Six pairs in 10 uncorrelated levels, with constant pairing

A grain has 10 twofold levels at ε₁, …, ε₁₀ = 0, 0.2, 0.3, 1, 3.7, 6.1, 6.3, 8.5, 8.8, 9. With b_i† creating a pair in level i and n_i = b_i†b_i = 0 or 1, H = Σ 2ε_i n_i − Σ G_ij b_i†b_j, where G_ij = 0.3 for all i and j. Bound the lowest energy E of 12 electrons that are all paired (210 states).

Bounds are rounded outwards (lower ones down, upper ones up). Gaps come from the printed numbers.

The best single filling of six levels gives E ≤ 22.6 − 1.8 = 20.8. Second-order perturbation theory lowers that by 0.3²/0.4 + 0.3²/4.8 + 0.3²/5.2 + 0.3²/5.4 + … (24 terms) ≈ 0.415, to 20.385, which the bounds below show to be over E. ⟨H⟩ is linear in the positive matrix P_ij = ⟨b_i†b_j⟩ of trace 6, and a single pair's energies are ≥ −0.90, 0.19, 0.51, 1.79, 7.09, …, so E ≥ 6·(−0.90) = −5.40. Yang's cap of 6·5/10 = 3 on P's eigenvalues gives E ≥ 3·(−0.90) + 3·0.19 ≥ −2.13.

Projected BCS gives E ≤ 20.3392 and diagonalization gives E ≤ 20.2934, a gain of 0.5066 on the single filling, and gaps are shares of that. Minimizing ⟨H⟩ under more and more conditions that every state obeys (⪰ 0 marks a Gram matrix) gives lower bounds:
(1) P ⪰ 0, ⟨n_i⟩ ≤ 1 and Σ⟨n_i⟩ = 6 (55 moments, 20 ms): E ≥ 8.9447, gap 2240%. This optimum has |P(1,2)| = 1.00, above √((1 − ⟨n₁⟩)(1 − ⟨n₂⟩)) = √((1 − 1.00)(1 − 1.00)), which (2) forbids.
(2) Holes, ⟨b_i b_j†⟩ ⪰ 0 (55 moments, 20 ms): E ≥ 20.2751, gap 3.6%.
(3) Positive density matrices for all 45 sets of two levels (100 moments, 90 ms): E ≥ 20.2751, no gain to these digits.
(4) ⟨n_i n_j⟩ ⪰ 0 and Σ_j ⟨n_i n_j⟩ = 6⟨n_i⟩ (100 moments, 0.1 s): E ≥ 20.2855, gap 1.6%. This optimum violates (5), with the eigenvalue −0.0068 at k = 7.
(5) The 20 matrices ⟨m b_i†b_j + (1 − m) b_j b_i†⟩ ⪰ 0, with m = n_k or 1 − n_k and i, j ≠ k (100 moments, 0.1 s): E ≥ 20.2883, gap 1.0%.
(6) Both halves of (5) separately, with Σ_(k≠i,j) ⟨n_k b_i†b_j⟩ = 5 P_ij for i ≠ j (460 moments, 0.3 s): E ≥ 20.2908, gap 0.51%.
At (5), dropping (2) gives 20.2579, (3) gives 20.2751 and (4) gives 20.2883.

Some of the moments at some of these optima (uncertified), beside the trial states':
optimum | (1) | (2) | (4) | (6) | projected BCS | diagonalization
⟨n₁⟩ | 1.00 | 1.00 | 1.00 | 1.00 | 1.00 | 1.00
⟨n₃⟩ | 1.00 | 1.00 | 1.00 | 1.00 | 1.00 | 1.00
⟨n₄⟩ | 1.00 | 1.00 | 1.00 | 1.00 | 1.00 | 1.00
⟨n₅⟩ | 1.00 | 0.98 | 0.99 | 0.99 | 0.99 | 0.99
⟨n₆⟩ | 0.45 | 0.69 | 0.70 | 0.70 | 0.72 | 0.70
⟨n₇⟩ | 0.36 | 0.31 | 0.29 | 0.29 | 0.26 | 0.29
⟨n₈⟩ | 0.07 | 0.02 | 0.02 | 0.02 | 0.02 | 0.01
⟨n₉⟩ | 0.06 | 0.01 | 0.01 | 0.01 | 0.01 | 0.01
⟨n₁₀⟩ | 0.06 | 0.01 | 0.01 | 0.01 | 0.01 | 0.01
P(6,1) | 0.67 | 0.03 | 0.03 | 0.03 | 0.03 | 0.03
P(6,5) | 0.67 | 0.07 | 0.06 | 0.06 | 0.06 | 0.06
P(6,7) | 0.40 | 0.46 | 0.44 | 0.43 | 0.41 | 0.43
P(6,8) | 0.18 | 0.09 | 0.09 | 0.09 | 0.10 | 0.09
P(6,10) | 0.16 | 0.08 | 0.07 | 0.07 | 0.09 | 0.07
P's top eigenvalue | 6.00 | 1.19 | 1.16 | 1.16 | 1.16 | 1.16

So E is 20.2908 to 20.2934, with the lower bound from step (6), whose own certificate isn't printed. Other sectors are bounded by separate runs of step (6) and of the trial states. With levels 6 and 7 blocked by single electrons (energy 6.1 + 6.3) and five pairs in the rest, the total is 21.1959 to 21.1961. Breaking that pair changes the energy by 0.9025 to 0.9053, against 0.2 without interaction. With levels 5 and 7 blocked by single electrons (energy 3.7 + 6.3) and five pairs in the rest, the total is 23.5622 to 23.5626. Breaking that pair changes the energy by 3.2688 to 3.2718, against 2.6 without interaction.